Eleven impenetrable particles of unequal masses

Point particles of masses 1, 1, 2, 6, 2, 2, 1, 6, 2, 1 and 2 keep that order in a hard box of length 1. H = −Σ(1/mᵢ)∂ᵢ², and ψ vanishes at every contact, so this is a billiard in an 11-simplex. Bound its ground energy E, in units of π².

Bounds are rounded outwards (lower ones down, upper ones up). Percentages come from the printed bounds.

Equal masses m are free fermions with E = 506/m, and adding mass lowers E, so 253/3 ≤ E ≤ 506.

Let s₀, …, s₁₁ be the gaps. Their product φ is positive, and its local energy Hφ/φ, whose minimum is a lower bound (Barta), is 2/(s₀s₁) + 2/(s₁s₂) + 1/(s₂s₃) + 1/(3s₃s₄) + 1/(s₄s₅) + 1/(s₅s₆) + 2/(s₆s₇) + 1/(3s₇s₈) + 1/(s₈s₉) + 2/(s₉s₁₀) + 1/(s₁₀s₁₁). Apply AM–GM with the weights (8, 6, 5, 2, 6, 4, 8, 2, 5, 6, 6)/58. The resulting monomial is least at s = (8, 14, 11, 7, 8, 10, 12, 10, 7, 11, 12, 6)/116, so π²E ≥ 8×58³/(6¹⁸·7¹⁴·8³⁶·10³⁰·11²²·12⁴⁰·14¹⁴)^(1/58), or E ≥ 181.9.

Dropping the kinetic energy of every (k + 1)-th particle turns it into a wall that may stand anywhere. A block between walls costs e/length², and by Hölder the blocks together cost at least (Σ∛e)³. Unequal blocks are triangles and tetrahedra, certified by finite elements. Their e and all cube roots are rounded down.

k | frozen particles | blocks' masses and e | cost
1 | 1, 3, 5, 7, 9, 11 | (1) 1; (6) 1/6; (2) 1/2; (6) 1/6; (1) 1 | (1 + 0.550 + 0.793 + 0.550 + 1)³ ≥ 59.00
1 | 2, 4, 6, 8, 10 | (1) 1; (2) 1/2; (2) 1/2; (1) 1; (2) 1/2; (2) 1/2 | (1 + 0.793 + 0.793 + 1 + 0.793 + 0.793)³ ≥ 138.3
2 | 1, 4, 7, 10 | (1, 2) 3.643; (2, 2) 5/2; (6, 2) 1.555; (2) 1/2 | (1.538 + 1.357 + 1.158 + 0.793)³ ≥ 113.8
2 | 2, 5, 8, 11 | (1) 1; (2, 6) 1.555; (2, 1) 3.643; (2, 1) 3.643 | (1 + 1.158 + 1.538 + 1.538)³ ≥ 143.3
2 | 3, 6, 9 | (1, 1) 5; (6, 2) 1.555; (1, 6) 2.475; (1, 2) 3.643 | (1.709 + 1.158 + 1.352 + 1.538)³ ≥ 190.8
3 | 1, 5, 9 | (1, 2, 6) 6.832; (2, 1, 6) 6.729; (1, 2) 3.643 | (1.897 + 1.887 + 1.538)³ ≥ 150.7
3 | 2, 6, 10 | (1) 1; (2, 6, 2) 5.418; (1, 6, 2) 7.398; (2) 1/2 | (1 + 1.756 + 1.948 + 0.793)³ ≥ 166.1
3 | 3, 7, 11 | (1, 1) 5; (6, 2, 2) 5.063; (6, 2, 1) 6.832 | (1.709 + 1.717 + 1.897)³ ≥ 150.8
3 | 4, 8 | (1, 1, 2) 11.25; (2, 2, 1) 9.163; (2, 1, 2) 8.892 | (2.240 + 2.092 + 2.071)³ ≥ 262.5

Each particle moves in k of its k + 1 rows, so E ≥ 59.00 + 138.3 ≥ 197.3, E ≥ (113.8 + 143.3 + 190.8)/2 ≥ 223.9 and E ≥ (150.7 + 166.1 + 150.8 + 262.5)/3 ≥ 243.3. From above, try Πsᵃ, with a power a for each gap.

gap | adjacent Σ1/m | a | Σ(1/m)/(2a − 1) | mean s
s₀ | 1 | 3/2 | 1/2 | 4/48.5 = 0.082
s₁ | 1 + 1 = 2 | 7/4 | 4/5 | 4.5/48.5 = 0.093
s₂ | 1 + 1/2 = 3/2 | 7/4 | 3/5 | 4.5/48.5 = 0.093
s₃ | 1/2 + 1/6 = 2/3 | 5/4 | 4/9 | 3.5/48.5 = 0.072
s₄ | 1/6 + 1/2 = 2/3 | 5/4 | 4/9 | 3.5/48.5 = 0.072
s₅ | 1/2 + 1/2 = 1 | 3/2 | 1/2 | 4/48.5 = 0.082
s₆ | 1/2 + 1 = 3/2 | 7/4 | 3/5 | 4.5/48.5 = 0.093
s₇ | 1 + 1/6 = 7/6 | 3/2 | 7/12 | 4/48.5 = 0.082
s₈ | 1/6 + 1/2 = 2/3 | 5/4 | 4/9 | 3.5/48.5 = 0.072
s₉ | 1/2 + 1 = 3/2 | 7/4 | 3/5 | 4.5/48.5 = 0.093
s₁₀ | 1 + 1/2 = 3/2 | 7/4 | 3/5 | 4.5/48.5 = 0.093
s₁₁ | 1/2 | 5/4 | 1/3 | 3.5/48.5 = 0.072

With Σ(2a + 1) = 48.5 and the fourth column's sum, Dirichlet's integral gives π²E ≤ 47.5×46.5×(129/20)/4. A polynomial factor improves on it:

degree | terms | E ≤ | excess over 262.5 | time
0 | 1 | 360.9 | 37% | 8 ms
1 | 12 | 358.3 | 36% | 9 ms
2 | 78 | 330.7 | 26% | 20 ms
3 | 364 | 324.0 | 23% | 0.3 s

So 262.5 ≤ E ≤ 324.0, where the lower bound is the cost of freezing particles 4 and 8, since each row is a bound by itself. The last trial state has the mean gaps (0.081, 0.102, 0.094, 0.071, 0.071, 0.081, 0.093, 0.085, 0.071, 0.093, 0.093, 0.065).